The one-dimensional soft-Coulomb model of [Li–H]⁺

Three electrons on a continuous line repel by w(r) = 1/√(r² + 1), in atomic units. Fixed nuclei of charges 3 and 1 at x = −2.5 and 2.5 attract each with v(x) = −3/√((x + 2.5)² + 1) − 1/√((x − 2.5)² + 1). E is the lowest doublet, and E′ the lowest quartet. Nuclear repulsion is not included.

Bounds, including those on v and orbital energies, are rounded outwards (lower ones down, upper ones up). Gaps come from the printed numbers.

Cutting the line at ±12 with Neumann conditions can only lower E, and v ≥ −0.383 outside. With one, two or three electrons out there, their repulsion dropped and the rest bounded as below, the energy is at least −4.300 − 0.383 = −4.683, −2.537 − 2 × 0.383 = −3.303 or −3 × 0.383 = −1.149. So a lower bound for |x| < 12 holds on the whole line, up to −4.683.

At the nuclei, v(−2.5) = −3 − 1/√26 = −3.196 and v(2.5) = −3/√26 − 1 = −1.588. Inside the cuts, orbitals 1 to 5 have energies of at least −2.537, −1.591, −1.307, −1.044, −0.774. Dropping w gives E ≥ −2 × 2.537 − 1.591 = −6.665.

A preliminary trial state gives E ≤ −5.16. Bazley's inequality w ≥ P[P(w + c)⁻¹P]⁻¹P − c holds for any projection P and shift c > 0. If P keeps the orbital products with energy under the cutoff −5.16 + 3c, all others stay at or above −5.16, and a finite matrix gives the bound. Projected singly, the pairs in the orbitals (1,1,2), even or odd under exchange, would trade means for harmonic means:
pair | number | ⟨w⟩ | 1/⟨1/(w + 0.2)⟩ − 0.2
(1,1) even | 1 | 0.792 | 0.752
(1,2) odd | 1.5 | 0.594 − 0.085 ≈ 0.509 | 0.469
(1,2) even | 0.5 | 0.594 + 0.085 ≈ 0.679 | 0.607
First order is about −6.665 + 0.792 + 1.5 × 0.509 + 0.5 × 0.679 ≈ −4.770. The cutoff −4.56 keeps 30 doublets and gives −5.181. The best trial state's main configurations in the first eight orbitals have these uncertified weights.
orbitals | energy | in that matrix's lowest state | in the best trial state
(1,1,3) | −2 × 2.537 − 1.307 = −6.381 | 0.7556 | 0.7485
(1,1,2) | −2 × 2.537 − 1.591 = −6.665 | 0.1385 | 0.1404
(1,1,4) | −2 × 2.537 − 1.044 = −6.118 | 0.0894 | 0.0895
(1,1,5) | −2 × 2.537 − 0.774 = −5.848 | 0.0076 | 0.0074
(1,3,4) | −2.537 − 1.307 − 1.044 = −4.888 | 0.0033 | 0.0040
(1,2,3) | −2.537 − 1.591 − 1.307 = −5.435 | 0.0031 | 0.0031
(2,2,3) | −2 × 1.591 − 1.307 = −4.489 | left out | 0.0023
all others | – | 0.0025 | 0.0048

Rayleigh–Ritz with walls at ±12 gives upper bounds, and gaps are relative to w's effect, 1.50.
c | cutoff | Neumann states | lower | upper | gap | time
0.2 | −4.56 | 30 | −5.181 | −5.155 | 1.7% | 70 ms
0.5 | −3.66 | 89 | −5.1693 | −5.1631 | 0.41% | 0.097 s
1 | −2.16 | 378 | −5.1661 | −5.1644 | 0.11% | 0.23 s
1.5 | −0.66 | 1036 | −5.16532 | −5.16478 | 0.036% | 1.2 s
So −5.16532 ≤ E ≤ −5.16478. Removing electrons in turn (the least spin is lowest, by Lieb–Mattis) leaves [Li–H]²⁺ in [−4.29992, −4.29990], costing 0.86486 to 0.86542, then [Li–H]³⁺ in [−2.53650, −2.53649], costing 1.76340 to 1.76343.

The same method encloses the other state.
state | bound without w (inside the cuts) | main orbitals and weight | lower | upper | minus E
lowest quartet | −5.435 | (1,2,3), 87% | −4.44020 | −4.44003 | [0.72458, 0.72529]

Moving the two nuclei gives:
distance | nuclear repulsion | that plus E | E′ − E
4 | 3w(4) = 0.7276 | [−4.5811, −4.5794] | [0.74718, 0.74929]
4.5 | 3w(4.5) = 0.6508 | [−4.5799, −4.5783] | [0.73306, 0.73506]
5 | 3w(5) = 0.588348 | [−4.57698, −4.57643] | [0.72458, 0.72529]
5.5 | 3w(5.5) = 0.5367 | [−4.5755, −4.5739] | [0.7179, 0.7209]
6.5 | 3w(6.5) = 0.4562 | [−4.5722, −4.5705] | [0.7126, 0.7156]